Weighted clusters for the spin-1/2 XXZ model on the square-octagon lattice with centred squares, J = (−1, −1, −1), Δ = −4

Spins 1/2 sit on the infinite square-octagon lattice with centred squares. Its 2D cell has five sites (A1 to A4, B), and A3(0,−1) is A3 shifted by (0,−1) cells. Each cell's ten bonds form three symmetry classes:
class 1, J₁ = −1: A1–A2, A1–A4, A2–A3, A3–A4 (making squares)
class 2, J₂ = −1: A1–A3(0,−1), A2–A4(1,0) (making dimers)
class 3, J₃ = −1: A1–B, A2–B, A3–B, A4–B (spokes, making four-arm stars)
H = Σ J (SˣᵢSˣⱼ + SʸᵢSʸⱼ + Δ SᶻᵢSᶻⱼ) counts each bond once, with Δ = −4 and ħ = 1. Bound the ground-state energy per site, e.

Bounds are rounded outwards (lower ones down, upper ones up). Gaps and percentages come from the printed numbers.

Let t₁, t₂, t₃ be the means of ⟨SˣSˣ + SʸSʸ⟩ over each class and z₁, z₂, z₃ those of ⟨SᶻSᶻ⟩ over each class. Then e = −0.8 t₁ − 0.4 t₂ − 0.8 t₃ + 3.2 z₁ + 1.6 z₂ + 3.2 z₃. One bond splits by its total Sᶻ, with levels −1.5, −0.5, 1. Term by term, e ≥ −2 × 1.5 = −3.0000.

Any state bounds e from above. These repeat a unit along the given cell vectors, perhaps with commuting or disjoint gates on top, so that interval arithmetic can evaluate them on the infinite lattice.
optimized unit | repeated by | e ≤
ten unentangled spins | (1,1) (1,−1) | −1.2111
ten spins with 20 commuting gates exp(−iθSᶻSᶻ), one a bond, in local axes | (1,1) (1,−1) | −1.2713
two 10-site clusters | (2,0) (0,2) | −1.2651
two 10-site clusters joined by five 4-site gates | (2,−2) (1,1) | −1.2763

For Anderson's cluster bound, spread one cell's total couplings, −4 for t₁, −2 for t₂, −4 for t₃, 16 for z₁, 8 for z₂ and 16 for z₃, over the matching terms in a cluster, to make an operator W. Averaged over its symmetry copies, ⟨W⟩ = 5e in the ground state, so e ≥ λ/5 for its lowest eigenvalue λ. The weights can be tuned, and other terms added with weights that cancel over equivalent places, since neither changes that average. These are six of 50 clusters tried with tuned weights, each the best trade-off of bound and simplicity in its size range, except V, picked as a weaker contrast:
I, A1 with its four neighbours and one further site: A1, B, A3(0,−1), A3, A2, A4
II, A1 with its four neighbours and three further sites: A1, B, A3(0,−1), A3, A2, A4, A2(−1,0), A4(1,0)
III, B with its four neighbours and four further sites: B, A1, A2, A3, A4, A1(0,1), A2(−1,0), A3(0,−1), A4(1,0)
IV, A1 with its four neighbours and seven further sites: A1, B, A3(0,−1), A3, B(0,−1), A2, A4, A1(0,1), A2(0,−1), A4(0,−1), A2(−1,0), A4(1,0)
V, a class-1 square with four of its five neighbours and four further sites: A1, A2, A3, A4, A1(0,1), A2(−1,0), A3(0,−1), A4(1,0), B(1,0), B(−1,0), B(0,1), B(0,−1)
VI, a class-2 bond with its six neighbours and six further sites: A1, A3(0,−1), B, B(0,−1), A3, A1(0,−1), A2, A4, A2(0,−1), A4(0,−1), A2(−1,0), A4(1,0), A2(−1,−1), A4(1,−1)

The table has certified lower bounds on e, with the number of free weights in brackets. The gap is from a row's best bound to the best trial state's energy, relative to that energy's magnitude, 1.2763.
cluster | sites | bonds by class | equal weights | tuned weights | added pair terms | added four-site terms | gap | seconds
I | 6 | 4+1+4 | −1.4512 | −1.3313 (6) | −1.3221 (8) | −1.3135 (27) | 2.9% | 0.4
II | 8 | 4+3+4 | −1.3247 | −1.3043 (8) | −1.3029 (18) | not run | 2.1% | 0.7
III | 9 | 4+4+4 | −1.3012 | none free | none free | none free | 2.0% | 0.3
IV | 12 | 6+4+7 | −1.4312 | −1.2901 (16) | −1.2872 (44) | not run | 0.85% | 10
V | 12 | 4+4+4 | −2.2238 | none free | none free | not run | 74% | 0.3
VI | 14 | 8+5+8 | −1.3218 | −1.2888 (8) | −1.2867 (20) | not run | 0.81% | 10
On VI, tuned weights close 73% of the gap from −1.3218 and added pair terms 4.6%. The 9 sites of III beat the 12 of V by 0.9226.

Number the sites of III from 1 to 9. Equal weights put −1 for t₁ on 2–3, 2–5, 3–4, 4–5; −0.5 for t₂ on 2–8, 3–9, 4–6, 5–7; −1 for t₃ on 1–2, 1–3, 1–4, 1–5; 4 for z₁ on 2–3, 2–5, 3–4, 4–5; 2 for z₂ on 2–8, 3–9, 4–6, 5–7; 4 for z₃ on 1–2, 1–3, 1–4, 1–5. For total Sᶻ = 1/2, 3/2, 5/2, 7/2, 9/2, W's lowest levels are −6.5059, −5.6932, −4.8233, 0.9961, 10.0000. Interval Cholesky factorization proves W ≥ −6.5059, so e ≥ −1.3012.

The best lower bound is the table's entry for VI with added pair terms, whose certificate isn't printed. So −1.2867 ≤ e ≤ −1.2763, which is 0.0652 to 0.0756 below the unentangled state's −1.2111. Diagonalizing 10 sites with periods (1,1) (1,−1) gives an uncertified −1.2942, which the lower bound rules out for the infinite lattice.
uncertified mean | optimum of cluster VI | best trial state | difference × coefficient in e
t₁ | 0.0875 | 0.0776 | 0.0079
t₂ | 0.1145 | 0.0815 | 0.0132
t₃ | 0.1085 | 0.0931 | 0.0123
z₁ | −0.2140 | −0.2244 | −0.0333
z₂ | −0.2227 | −0.2265 | −0.0061
z₃ | −0.0134 | −0.0083 | 0.0163
The last column adds up to 0.0103, which differs from cluster VI's gap of 0.0104 owing to rounding.

Retuning cluster IV, without added terms, at other values of Δ gives these bounds, beside some of its uncertified means:
Δ | e ≥ | z₁ | z₂ | z₃
−7 | −2.1440 | −0.24 | −0.24 | −0.004
−6 | −1.8530 | −0.24 | −0.24 | −0.01
−5 | −1.5667 | −0.23 | −0.23 | −0.01
−3 | −1.0370 | −0.17 | −0.18 | −0.03
−2 | −0.8363 | −0.10 | −0.12 | −0.05
0 | −0.5772 | −0.05 | −0.04 | −0.05
Used as a trial state at another Δ, the original ground state has energy e + (−0.8 z₁ − 0.4 z₂ − 0.8 z₃)(Δ + 4), which can't be below that row's bound. Since e ≤ −1.2763, Δ = −3 gives 0.8 z₁ + 0.4 z₂ + 0.8 z₃ ≤ (−1.0370 + 1.2763)/(−1) ≤ −0.239 and Δ = −6 gives 0.8 z₁ + 0.4 z₂ + 0.8 z₃ ≥ (−1.8530 + 1.2763)/2 ≥ −0.289.